12 + 8 unequal charges on the sphere S² with the Yukawa repulsion exp(−2r)/r

20 classical particles lie on the unit sphere in ℝ³: 12 of kind A with charge q = 1 and 8 of kind B with charge q = 6. A pair at chord distance r has the energy qq′ times exp(−2r)/r. Enclose the lowest total energy E₀.

Bounds are rounded outwards (lower ones down, upper ones up). Unless stated otherwise, gaps come from the printed bounds, and shares of the gap are rounded so that they add up.

Write exp(−2r)/r as f(t), with t = x·y = 1 − r²/2. The zonal polynomials of S² are P₁ = t, P₂ = (3t² − 1)/2, P₃ = (5t³ − 3t)/2, P₄ = (35t⁴ − 30t² + 3)/8, … By the addition theorem, Σ_ij z_i z_j P_k(t_ij) ≥ 0 for any weights z.

First take z = q. Then any h = Σ c_k P_k ≤ f with c₁, c₂, … ≥ 0 gives E₀ ≥ [3600c₀ − 300h(1)]/2, as Σq = 60 and Σq² = 300. That is the Delsarte–Yudin problem for M = 12 equal particles. If their low multipoles vanished, a particle's partners would have Σ t^j = M⟨t^j⟩ − 1, with the uniform average ⟨t^j⟩, that is −1, 3, −1, 1.4, −1, … The best h of degree m touches f at the nodes t of their Gauss or Radau rule, with weights w, and proves 150 Σ w f. The table uses the unrounded t and w.
m | t (w) | f(t) | lower bound
1 | −1/11 (11) | 0.03529 | 58.2
2 | −1 (2.67), 1/5 (8.33) | 0.009158, 0.06299 | 82.3
3 | −0.640 (5.14), 0.390 (5.86) | 0.01475, 0.09951 | 98.8
4 | −1 (1), −0.447 (5), 0.447 (5) | 0.009158, 0.01957, 0.1161 | 103.1

A single h touches f at the same t for all pairs, whatever their charges. Instead give pairs of the kinds a and b their own h_ab = c_ab + Σ G_k[a, b] P_k ≤ f. If the matrices G_k are positive semidefinite, each multipole term T_k = ½ Σ_ij q_i q_j G_k[a_i, a_j] P_k(t_ij) is nonnegative, and E is a constant plus Σ_pairs qq′(f − h_ab) + Σ T_k. A certificate of degree 4, checked in interval arithmetic, is
h_AA = 0.11049 + 0.2659 P₁ + 0.2533 P₂ + 0.2016 P₃ + 0.1127 P₄
h_AB = 0.10709 + 0.2045 P₁ + 0.1696 P₂ + 0.0994 P₃ + 0.0363 P₄
h_BB = 0.09185 + 0.1573 P₁ + 0.1136 P₂ + 0.0507 P₃ + 0.0117 P₄
The G_k pass an exact positivity test, with determinants 5.8×10⁻⁶, 1.1×10⁻⁵, 0.00034, 9.0×10⁻⁷. The constant is qq′c_ab for each pair, less ½q² Σ_k G_k[a, a] for each particle:
E₀ ≥ 66 × 0.11049 + 576 × 0.10709 + 1008 × 0.09185 − 6 × 0.8335 − 144 × 0.3333 = 108.56478.

Semidefinite programs give the best certificates. The middle columns are the dual optimum's nearest shell with at least 0.05 partners, as t (partners), and are uncertified.
degree | A around A | A around B | B around B | lower bound | seconds
1 | 0.046 (11) | −0.039 (12) | −0.129 (7) | 58.5 | 0.05
2 | 0.391 (9.45) | 0.274 (8.65) | 0.14 (5.44) | 83.6 | 0.07
4 | 0.738 (6.39) | 0.559 (4.13) | 0.344 (3.83) | 108.69 | 0.1
5 | 0.806 (3.88) | 0.595 (4.24) | 0.341 (3.65) | 111.57 | 0.1
7 | 0.837 (2.04) | 0.627 (4.56) | 0.335 (3.32) | 113.04 | 0.2
12 | 0.841 (1.03) | 0.649 (4.75) | 0.362 (2.42) | 113.924 | 0.5
20 | 0.841 (1.01) | 0.65 (4.74) | 0.359 (2.44) | 113.936 | 0.7

The best of 800 numerical descents (point group S4) has its nearest pairs in these ranges (up to four in a row).
pairs | t (partners) | energy of all such pairs
A around A | 0.83 to 0.82 (1.33), 0.47 (0.67), 0.29 to 0.27 (1), 0.21 (0.67) | 6.469
A around B | 0.69 to 0.61 (4.5), 0.11 to 0.07 (2), −0.31 (1), −0.39 to −0.45 (2) | 58.621
B around B | 0.38 to 0.35 (2.5), −0.03 to −0.07 (2), −0.66 to −0.68 (2), −0.94 (0.5) | 49.128
So 113.936 ≤ E₀ ≤ 114.218. Relative to the upper bound, the gap is 9.7% with a single h of degree 4, and with matrices 49% at degree 1, 27% at 2, 4.8% at 4, 2.3% at 5, 1.0% at 7, 0.26% at 12 and 0.25% at 20.

From unrounded values, the last gap comes from f − h on AB pairs (38%), T₃ (12%), T₆ (11%), T₅ (10%) and other terms, each no larger (29% in all). In the degree-20 certificate, the top eigenvectors of G₁, G₂, …, times the charges, weight a B 4.15, 3.44, 2.58, 1.62, 0.67, −0.24, −0.99, −1.5 times as much as an A, against the charge ratio 6.